Magnetization steps of spins 1 on a polyhedron of 6 triangles and 6 pentagons

All 14 sites have spin s = 1. H = Σ J Sᵢ·Sⱼ over 24 bonds:
J = 1 on the path 1–2–…–14, 1–7, 1–8, 2–14, 3–5, 4–11, 4–12, 5–7, 6–10, 8–13, 9–13, 12–14
Bound the lowest energy E(S) of each total spin. With M the total Sᶻ, which M are provably the ground state's in H − hM?

Bounds on E(S) are rounded outwards (lower ones down, upper ones up). Gaps, steps and percentages come from the printed numbers.

The polarized state has E(14) = 24×1 = 24. A magnon Σ uᵢS⁻ᵢ lowers this by ε if εuᵢ = Σⱼ J sⱼ(uᵢ − uⱼ). Here Σⱼ J sⱼ is 3 on {1,2,3,6,9,10,11,14} and 4 on {4,5,7,8,12,13}, which leads to ε(ε − 6)(ε² − 6ε + 6)³(ε² − 8ε + 14)³ = 0. The largest ε is 6. With each spin split into 2s spins 1/2, magnons are bosons whose hard cores and SᶻSᶻ repulsion (J > 0) only raise the energy, so E(14 − k) ≥ 24 − 6k, and ε is the saturation field. A mode with this ε has u = 1 on {4,7,13} and −1 on {5,8,12}, and 0 elsewhere.

For S = 4, split H − 2M into solvable pieces, whose minima add up to a lower bound. S(A) sums the spins on the sites A, and a ⊗ b → c gives the sizes of two spins and of their sum. M′ is a piece's own M:
  (1/3) S₁·S₂ − (1/3)M′ is least at 1 ⊗ 1 → 0: (1/3)×(−2) − (1/3)×0 = −2/3; likewise S₂·S₃, S₂·S₁₄, S₆·S₁₀, S₉·S₁₀ and S₁₀·S₁₁
  (1/6) S₂·S(1,3) − (1/3)M′ is least at 1 ⊗ 2 → 1: (1/6)×(−3) − (1/3)×1 = −5/6; likewise S₂·S(1,14), S₂·S(3,14), S₁₀·S(6,9), S₁₀·S(6,11) and S₁₀·S(9,11)
  (1/3) S₂·S(1,3,14) is least at 1 ⊗ 3 → 2: (1/3)×(−4) = −4/3; likewise S₁₀·S(6,9,11)
  (1/2) S(1,7,8)² − M′ is least at spin 0: (1/2)×0 − 1×0 = 0; likewise S(3,4,5)², S(4,11,12)², S(5,6,7)², S(8,9,13)² and S(12,13,14)²
Bonds in several pieces get their full J: 2×1/3 + 2×1/6 = 1 on 1–2 (and bonds equivalent by symmetry). The pieces' fields total 1 + 3×1/3 = 2 on 1, 3, 6, 9, 11, 14; 6×1/3 = 2 on 2, 10; 2×1 = 2 on 4, 5, 7, 8, 12, 13. Subtract the squares' s(s+1) terms, 18. The sum is −6×2/3 − 6×5/6 − 2×4/3 − 18 = −89/3, so at M = S, E(S) ≥ −89/3 + 2S.

A moment bound minimizes ⟨H⟩ requiring only ⟨O†O⟩ ≥ 0 for spin polynomials O of a given degree (at degree 3, scalars and vectors on connected sites), and that S² acts as S(S+1) in the moments used. From degree 2 it also uses two facts about a sector's lowest state: ⟨[H, Sᵢ·Sⱼ×Sₖ]⟩ = 0, and ⟨[O, [H, O]]⟩ ≥ 0 for O = Σ c Sᵢ·Sⱼ. At S = 4 the sizes are 13 (<0.1 s), 412 (0.5 s) and 1855 (5 s) moments. Certified bounds on E(S), with the pieces retuned for each S:
S | multiplets | magnons ≥ | pieces ≥ | degree 1 ≥ | degree 2 ≥ | degree 3 ≥ | trial ≤
13 | 13 | 18.000 | 18.000 | 5.399 | 17.732 | 17.999 | 18.000
12 | 91 | 12.000 | 12.000 | 0.199 | 12.049 | 12.381 | 12.429
11 | 441 | 6.000 | 6.000 | −4.601 | 6.822 | 7.275 | 7.446
10 | 1638 | 0.000 | 0.857 | −9.001 | 2.018 | 2.496 | 2.792
9 | 4914 | −6.000 | −4.000 | −13.001 | −2.364 | −1.912 | −1.610
8 | 12,285 | −12.000 | −8.000 | −16.601 | −6.321 | −5.900 | −5.507
7 | 26,091 | −18.000 | −12.000 | −19.801 | −9.848 | −9.473 | −9.053
6 | 47,619 | −24.000 | −16.000 | −22.601 | −12.937 | −12.605 | −12.214
5 | 75,075 | −30.000 | −19.500 | −25.001 | −15.575 | −15.270 | −14.895
4 | 102,102 | −36.000 | −21.667 | −27.001 | −17.745 | −17.432 | −17.153
3 | 118,482 | −42.000 | −23.667 | −28.600 | −19.401 | −19.044 | −18.690
2 | 113,841 | −48.000 | −25.667 | −29.643 | −20.515 | −20.114 | −19.768
1 | 83,097 | −54.000 | −26.000 | −30.001 | −21.078 | −20.632 | −20.324
0 | 30,537 | −60.000 | −26.000 | −29.334 | −21.054 | −20.555 | −20.241

Relative to the spectrum's width, about 24 + 20.324 = 44.324, the worst gaps to the trial energies are 90% for magnons (at S = 0), 13% for pieces (at S = 2), 28% for degree 1 (at S = 13), 1.8% for degree 2 (at S = 8) and 0.95% for degree 3 (at S = 7).

M = S is lowest wherever its trial energy − hS is below the lower bound − hS′ of every other spin S′. That proves these steps below saturation:
  M = 12 between h = 12.429 − 7.275 = 5.154 and 18 − 12.429 = 5.571
  M = 13 between h = 18 − 12.381 = 5.619 and 24 − 18 = 6
The widest of these, at 6/7 of the full M, spans 7.0% of the saturation field. The table leaves M = 0, 1, 2, 3, 4, 5, 6, 7, 8, 9, 10 and 11 undecided.